Two electrons in He₄⁶⁺, with neighbouring nuclei 0.4 bohr apart

Nuclei of charges 2, 2, 2 and 2 are fixed with the last three 0.4 bohr from the first, along x, −x and y. In atomic units and in the continuum, an electron has h = −∇²/2 − Σ Zₖ/rₖ. Bound the lowest level E of H = h₁ + h₂ + 1/r₁₂.

Final and intermediate bounds are rounded outwards (lower ones down, upper ones up). Gaps come from the printed bounds.

1. The united atom. Sharing the kinetic energy and the repulsion as 1/4, 1/4, 1/4, 1/4 makes H an average of ions of charge 8. Their bare ground state has ⟨r₁₂⟩ = 35/128, so Bazley's projection gives E ≥ −64 + min(128/35, 24) = −2112/35 ≥ −60.35.

2. The two lowest levels e₁ and e₂ of h. With K = (κ² − ∇²)/2, each 1/rₖ is K/κ on e^(−κrₖ) and at most K/(2κ) on its K-orthogonal complement (Coulomb Sturmians). In K's inner product their normalized overlap is S = (1 + κd)e^(−κd) at distance d. So h's nth level is at least −κ²/2 if Σ Zₖ + λₙ ≤ 2κ, where λₙ is the nth largest eigenvalue of SₖₗZₗ.
At κ = 5.73, S is at most 0.3328 (d = 0.4), 0.1659 (d = 0.4√2) and 0.0571 (d = 0.8), and λ₁ is at most the largest row sum with the weights 1, 0.69, 0.69, 0.78:
nucleus 1: 2 + 4.32·0.3328 ≤ 3.438
nuclei 2 and 3: 2 + (2·0.3328 + 1.56·0.1659 + 1.38·0.0571)/0.69 ≤ 3.454
nucleus 4: 2 + (2·0.3328 + 2.76·0.1659)/0.78 ≤ 3.441
As 8 + 3.454 ≤ 2·5.73, e₁ ≥ −5.73²/2 ≥ −16.42.
At κ = 5.10, S, rounded up by less than 0.001, is 0.396, 0.217 and 0.086, and by interlacing λ₂ is at most the largest absolute row sum after subtracting 0.395 from every S:
nucleus 1: 2·0.605 + 6·0.001 = 1.216
nuclei 2 and 3: 2·0.605 + 2·0.001 + 2·0.179 + 2·0.31 = 2.19
nucleus 4: 2·0.605 + 2·0.001 + 4·0.179 = 1.928
As 8 + 2.19 ≤ 2·5.10, e₂ ≥ −13.01. Without repulsion, E ≥ −2·16.42 = −32.84.

3. Projecting on the unknown orbital. With Δ = e₂ − e₁, the dipole sum rule limits each coordinate's variance in h's ground state to 1/(2Δ), so ⟨r₁₂⟩ ≤ √(3/Δ) for two electrons in it. Bazley's bound 2e₁ + min(√(Δ/3), Δ) rises with both levels, so their lower bounds may stand in.
E ≥ −2·16.42 + min(√(3.41/3), 3.41) ≥ −31.78.

4. A trial state. Put both electrons in (1 + s)e^(−s) at the centre of charge, with s = 5r. Its kinetic energy is (3/14)·5², its self-repulsion is (5373/12544)·5, and its potential is 5·v(s), with v = 1/s − (1/s + 19/14 + 5s/7 + s²/7)e^(−2s).
Charge 2 at distance 0.1: s = 0.5 and v ≥ 0.62045.
Charge 2 at distance 0.3: s = 1.5 and v ≥ 0.49656.
Charge 4 at distance 0.4√(17/16): s ≤ 2.0616 and v ≥ 0.42155.
So E ≤ (3/7)·5² − 10·(2·0.62045 + 2·0.49656 + 4·0.42155) + (5373/12544)·5 ≤ −26.34.

Result: −31.78 ≤ E ≤ −26.34. Relative to the trial state's total binding, 26.34, the gaps are 129% (united atom), 24.7% (no repulsion) and 20.7% (sum rule). A Gaussian basis gives e₁ ≈ −14.63 and e₂ ≈ −8.34 (uncertified), with which step 3 would give −27.81.